Weighted clusters for the spin-1/2 Heisenberg model on the square-hexagon-dodecagon lattice, J = (1, 1, 0.5)

Spins 1/2 sit on the infinite square-hexagon-dodecagon lattice (4.6.12). Its 2D cell has twelve sites (A1 to A12), and A10(−1,1) is A10 shifted by (−1,1) cells. Each cell's 18 bonds form three symmetry classes:
class 1, J₁ = 1: A1–A4, A2–A3, A5–A6, A7–A9, A8–A11, A10–A12 (making dimers)
class 2, J₂ = 1: A1–A2, A3–A4, A5–A11, A6–A8, A7–A10, A9–A12 (making dimers)
class 3, J₃ = 0.5: A1–A5, A2–A10(−1,1), A3–A8(0,1), A4–A9, A6–A7, A11–A12(−1,0) (making dimers)
H = Σ J Sᵢ·Sⱼ counts each bond once, with ħ = 1. Bound the ground-state energy per site, e.

Bounds are rounded outwards (lower ones down, upper ones up), and a tiny safety margin can shift even round values. Unless stated otherwise, gaps and percentages come from the printed numbers.

Let c₁, c₂, c₃ be the means of ⟨S·S⟩ over each class. Then e = 0.5 c₁ + 0.5 c₂ + 0.25 c₃. Adding angular momenta shows c₁ + c₂ ≥ −1 on a two-arm star (A1, A2, A4) and c₁ + c₂ + c₃ ≥ −5/4 on a three-arm star (A1, A2, A4, A5). Multiplying by 0.25 and 0.25 and summing gives e ≥ −0.5625.

Any state bounds e from above. These repeat a unit along the given cell vectors, perhaps with commuting or disjoint gates on top, so that interval arithmetic can evaluate them on the infinite lattice.
optimized unit | repeated by | e ≤
twelve unentangled spins | (1,0) (0,1) | −0.3125 + 10⁻⁶
twelve spins with 18 commuting gates exp(−iθSᶻSᶻ), one a bond, in local axes | (1,0) (0,1) | −0.4483
one 12-site cluster | (1,0) (0,1) | −0.5054
one 12-site cluster joined by three 4-site gates | (1,0) (0,1) | −0.5077

For Anderson's cluster bound, spread one cell's total couplings, 6 for c₁, 6 for c₂ and 3 for c₃, over the matching terms in a cluster, to make an operator W. Averaged over its symmetry copies, ⟨W⟩ = 12e in the ground state, so e ≥ λ/12 for its lowest eigenvalue λ. The weights can be tuned, and other terms added with weights that cancel over equivalent places, since neither changes that average. These are six of 48 clusters tried with tuned weights, each the best trade-off of bound and simplicity in its size range, except IV, picked as a weaker contrast:
I, a class-1 bond with its four neighbours: A1, A4, A2, A3, A5, A9
II, A1 with its three neighbours and four further sites: A1, A4, A5, A2, A3, A9, A6, A11
III, A1 with its three neighbours and seven further sites: A1, A4, A5, A2, A3, A9, A6, A10(−1,1), A11, A8, A8(0,1)
IV, a square with its four neighbours and four further sites: A1, A2, A3, A4, A5, A9, A8(0,1), A10(−1,1), A6, A7, A11(0,1), A12(−1,1)
V, A1 with its three neighbours and nine further sites: A1, A4, A5, A2, A3, A9, A6, A10(−1,1), A11, A7, A8, A8(0,1), A12
VI, a square with its four neighbours and eight further sites: A1, A2, A3, A4, A5, A9, A8(0,1), A10(−1,1), A6, A7, A11(0,1), A12(−1,1), A11, A12, A6(0,1), A7(−1,1)

The table has certified lower bounds on e, with the number of free weights in brackets. The gap is from a row's best bound to the best trial state's energy, relative to that energy's magnitude, 0.5077.
cluster | sites | bonds by class | equal weights | tuned weights | added pair terms | added four-site terms | gap | seconds
I | 6 | 2+2+2 | −0.5440 | −0.5351 (1) | none free | none free | 5.4% | <0.1
II | 8 | 3+3+2 | −0.5307 | −0.5226 (5) | −0.5200 (16) | −0.5196 (64) | 2.3% | 0.4
III | 11 | 4+4+4 | −0.5351 | −0.5181 (9) | −0.5134 (34) | not run | 1.1% | 0.8
IV | 12 | 6+2+6 | −0.6461 | −0.5211 (2) | −0.5184 (5) | −0.5182 (20) | 2.1% | 2
V | 13 | 5+5+5 | −0.5266 | −0.5165 (12) | −0.5130 (57) | not run | 1.0% | 8
VI | 16 | 6+6+6 | −0.5439 | −0.5145 (3) | −0.5139 (11) | not run | 1.2% | 22
On V, tuned weights close 53% of the gap from −0.5266 and added pair terms 19%. The 11 sites of III beat the 12 of IV by 0.0048.

Number the sites of V from 1 to 13. Each row's terms share its weight evenly.
for | terms | equal weight | mean in a ground state of that W | tuned weight
c₁ | 1–2 | 1.2 | −0.503 | 2.93
c₁ | 3–7 | 1.2 | −0.476 | 0.82
c₁ | 4–5 | 1.2 | −0.418 | 1.72
c₁ | 6–10 | 1.2 | −0.471 | 0.42
c₁ | 9–11 | 1.2 | −0.502 | 0.11
c₂ | 1–4 | 1.2 | −0.429 | 2.32
c₂ | 2–5 | 1.2 | −0.429 | 2.33
c₂ | 3–9 | 1.2 | −0.487 | 0.64
c₂ | 6–13 | 1.2 | −0.508 | 0.42
c₂ | 7–11 | 1.2 | −0.481 | 0.29
c₃ | 1–3 | 0.6 | −0.115 | 1.14
c₃ | 2–6 | 0.6 | −0.122 | 0.96
c₃ | 4–8 | 0.6 | −0.364 | 0.36
c₃ | 5–12 | 0.6 | −0.361 | 0.41
c₃ | 7–10 | 0.6 | −0.161 | 0.13
Equal weights let c₃ be −0.364 on 4–8 but −0.115 on the equivalent 1–3. Tuning gives these two terms the weights 0.36 and 1.1, and both means become −0.148 in a mixture of the tuned W's lowest states. For total Sᶻ = 1/2, 3/2, 5/2, 7/2, 9/2, W's lowest levels are −6.1978, −6.1575, −5.9063, −5.2897, −4.0915, and no other sector goes below the least of them. With these rounded weights, interval Cholesky factorization proves W ≥ −6.1979, so e ≥ −0.5165.

That optimum still tells apart operators that the lattice makes equivalent. Added terms equalize the sets (a), (b) and (c) in turn, each the best of up to four tried, using five of the 45 further free weights.
set | added terms | mean just before its turn | weight
(a) | S·S on 1–10 | −0.096 | 0.02
(a) | S·S on 2–7 | −0.081 | 0.08
(a) | S·S on 3–6 | −0.087 | −0.01
(a) | S·S on 8–12 | −0.553 | −0.09
(b) | S·S on 7–12 | −0.090 | 0.05
(b) | S·S on 8–10 | −0.465 | −0.05
(c) | S·S on 7–8 | 0.080 | −0.06
(c) | S·S on 10–12 | 0.199 | 0.06
The 15 earlier weights are now 2.5, 0.79, 2.25, 0.31, 0.15, 2.37, 2.38, 0.51, 0.31, 0.43, 0.85, 0.77, 0.61, 0.62, 0.15. With this rounding, W ≥ −6.1615, so e ≥ −0.5135, a gain of 0.003. With unrounded weights, the three steps bring 67%, 17% and 16% of the gain. The table's −0.5130 comes from a separate certificate, with all 57 free weights tuned to seven decimals.

The best lower bound is the table's entry for V with added pair terms, whose certificate isn't printed. So −0.5130 ≤ e ≤ −0.5077, which is 0.1952 to 0.2005 below the unentangled state's −0.3125. Quantum Monte Carlo on 768 sites at temperature 1/40 gives an uncertified −0.5111 ± 0.0001, 36% of the way from the lower bound to the upper.
uncertified mean | optimum of cluster V | best trial state | difference × coefficient in e
c₁ | −0.4822 | −0.4864 | −0.0021
c₂ | −0.4821 | −0.4961 | −0.0070
c₃ | −0.1230 | −0.0663 | 0.0142
The last column adds up to 0.0051, which differs from cluster V's gap of 0.0053 owing to rounding.

Retuning cluster V, without added terms, at other values of J₃ gives these bounds, beside its uncertified means:
J₃ | e ≥ | c₁ | c₂ | c₃
−0.1 | −0.5006 | −0.50 | −0.50 | 0.02
0.1 | −0.5006 | −0.50 | −0.50 | −0.02
0.3 | −0.5054 | −0.49 | −0.49 | −0.08
0.7 | −0.5354 | −0.45 | −0.46 | −0.23
0.9 | −0.5627 | −0.42 | −0.43 | −0.31
1.3 | −0.6403 | −0.34 | −0.35 | −0.46
Used as a trial state at another J₃, the original ground state has energy e + (0.5 c₃)(J₃ − 0.5), which can't be below that row's bound. Since e ≤ −0.5077, J₃ = 0.9 gives c₃ ≥ (−0.5627 + 0.5077)/0.2 ≥ −0.275 and J₃ = 0.1 gives c₃ ≤ (−0.5006 + 0.5077)/(−0.2) ≤ −0.035.